Bounds from concavity in the Kondo–Hubbard model on the chain at n = 2/3

Spin-½ electrons move on an infinite one-dimensional lattice. Each site i also has a localized spin ½, labelled i′. The bonds are j–(j+1). Each site has two bonds.

  H = −Σ_bonds t T_ij + Σ_sites [U d_i + J_K S_i·S_i′],

with T_ij = Σ_σ (c†_iσ c_jσ + h.c.), n_i = n_i↑ + n_i↓, d_i = n_i↑ n_i↓ and S_i the spin at i. Here t = 1, U = 6 and J_K = 0.5. There are n = 2/3 electrons per site, and e is the ground-state energy per site. What do energy bounds at other values of J_K prove about w = ⟨∂H/∂J_K⟩ per site, in any ground state at J_K = 0.5?

Bounds on e and w are rounded outwards (lower ones down, upper ones up). Gaps come from the printed numbers.

Here w = ⟨S_i·S_i′⟩, averaged over equivalent terms. The ground state at J_K = 0.5 is a trial state at any other J_K, so e(J_K) ≤ e(0.5) + (J_K − 0.5)w. A lower bound at a larger J_K therefore limits w from below, and one at a smaller J_K from above.

Lower bounds come from Anderson's argument. In a symmetry-averaged state equivalent terms have equal means, so one cell of H − μ Σ n_i has the same mean as any cluster operator h with the same total coefficient for each type of term. That mean is at least the lowest level of h over all particle numbers. The coefficients are optimized on the sites 0 1 2, and then on 0 1 2 3 4, there with T_ij and S_i·S_j allowed on further pairs, in 3 s a point. Upper bounds are from matrix-product states of bond dimension up to 56. The gap between the two is given relative to the energy that the upper bound gains over uncorrelated sites, filled at random so as to minimize just the on-site terms.

At J_K = 0.5, with sites numbered from 1 as listed, the coefficients on three sites, at μ = 0, round to
  h = −(T_12 + T_23)/2 + 0.15(S_1·S_1′ + S_3·S_3′)/2 + 0.35 S_2·S_2′ + 2.48(d_1 + d_3)/2 + 3.52 d_2 + 0.01(n_1 + n_3)/2 − 0.01 n_2.
With 0, 1, 2, … electrons the lowest levels are about 0.00, −0.86, −0.994, −0.76, 0.43, 2.04, 6.00. The proved minimum gives e ≥ −0.9939 ≥ −0.994.

At J_K = 1, the coefficients on three sites, at μ = 0, round to
  h = −(T_12 + T_23)/2 + 0.22(S_1·S_1′ + S_3·S_3′)/2 + 0.78 S_2·S_2′ + 2.84(d_1 + d_3)/2 + 3.16 d_2 − 0.09(n_1 + n_3)/2 + 0.09 n_2.
The levels are about 0.00, −1.01, −1.119, −1.00, 0.39, 1.98, 6.00. The proved minimum gives e ≥ −1.1186 ≥ −1.119.

The table's other lower bounds, including all those on 5 sites, come from separate certificates that are not shown. Unless stated otherwise, what follows uses the better lower bound in each row.
J_K | lower bound, 3 sites | lower bound, 5 sites | upper bound | uncorrelated sites | gap
0 | −0.967 | −0.807 | – | – | –
0.125 | −0.968 | −0.809 | – | – | –
0.25 | −0.973 | −0.819 | −0.774 | −0.125 | 6.9%
0.375 | −0.981 | −0.838 | – | – | –
0.5 | −0.994 | −0.866 | −0.828 | −0.250 | 6.6%
0.75 | −1.039 | −0.943 | – | – | –
1 | −1.119 | −1.038 | −1.008 | −0.500 | 5.9%
1.5 | −1.329 | −1.247 | – | – | –
2 | −1.551 | −1.469 | – | – | –

The chords from J_K = 0.5 are:
  to 0: w ≤ (−0.828 + 0.807)/0.5 ≤ −0.042
  to 0.125: w ≤ (−0.828 + 0.809)/0.375 ≤ −0.050
  to 0.25: w ≤ (−0.828 + 0.819)/0.25 ≤ −0.036
  to 0.375: w ≤ (−0.828 + 0.838)/0.125 ≤ 0.080
  to 0.75: w ≥ (−0.943 + 0.828)/0.25 ≥ −0.460
  to 1: w ≥ (−1.038 + 0.828)/0.5 ≥ −0.420
  to 1.5: w ≥ (−1.247 + 0.828) ≥ −0.419
  to 2: w ≥ (−1.469 + 0.828)/1.5 ≥ −0.428
So −0.419 ≤ w ≤ −0.050, from J_K = 1.5 and 0.125. The trial state has −0.286 (uncertified). With three sites the range is −0.482 to 0.278. The short chord to 0.75 is not the best, and over so small a step the gap 0.038 amounts to 0.15 in w.

At J_K = 0.25 the best chords go to 0.75 and 0: w ≥ (−0.943 + 0.774)/0.5 ≥ −0.338 and w ≤ (−0.774 + 0.807)/0.25 ≤ 0.132, against −0.141 in the trial state.
At J_K = 1 the best chords go to 2 and 0.5: w ≥ (−1.469 + 1.008) ≥ −0.461 and w ≤ (−1.008 + 0.866)/0.5 ≤ −0.284, against −0.404 in the trial state.
These two ranges overlap, so they do not prove that w changes at all. Concavity also fills in the table: e(0.625) is at least the average of −0.866 and −0.943, so at least −0.905, and at most −0.828 + 0.125 × (−0.050) ≤ −0.834.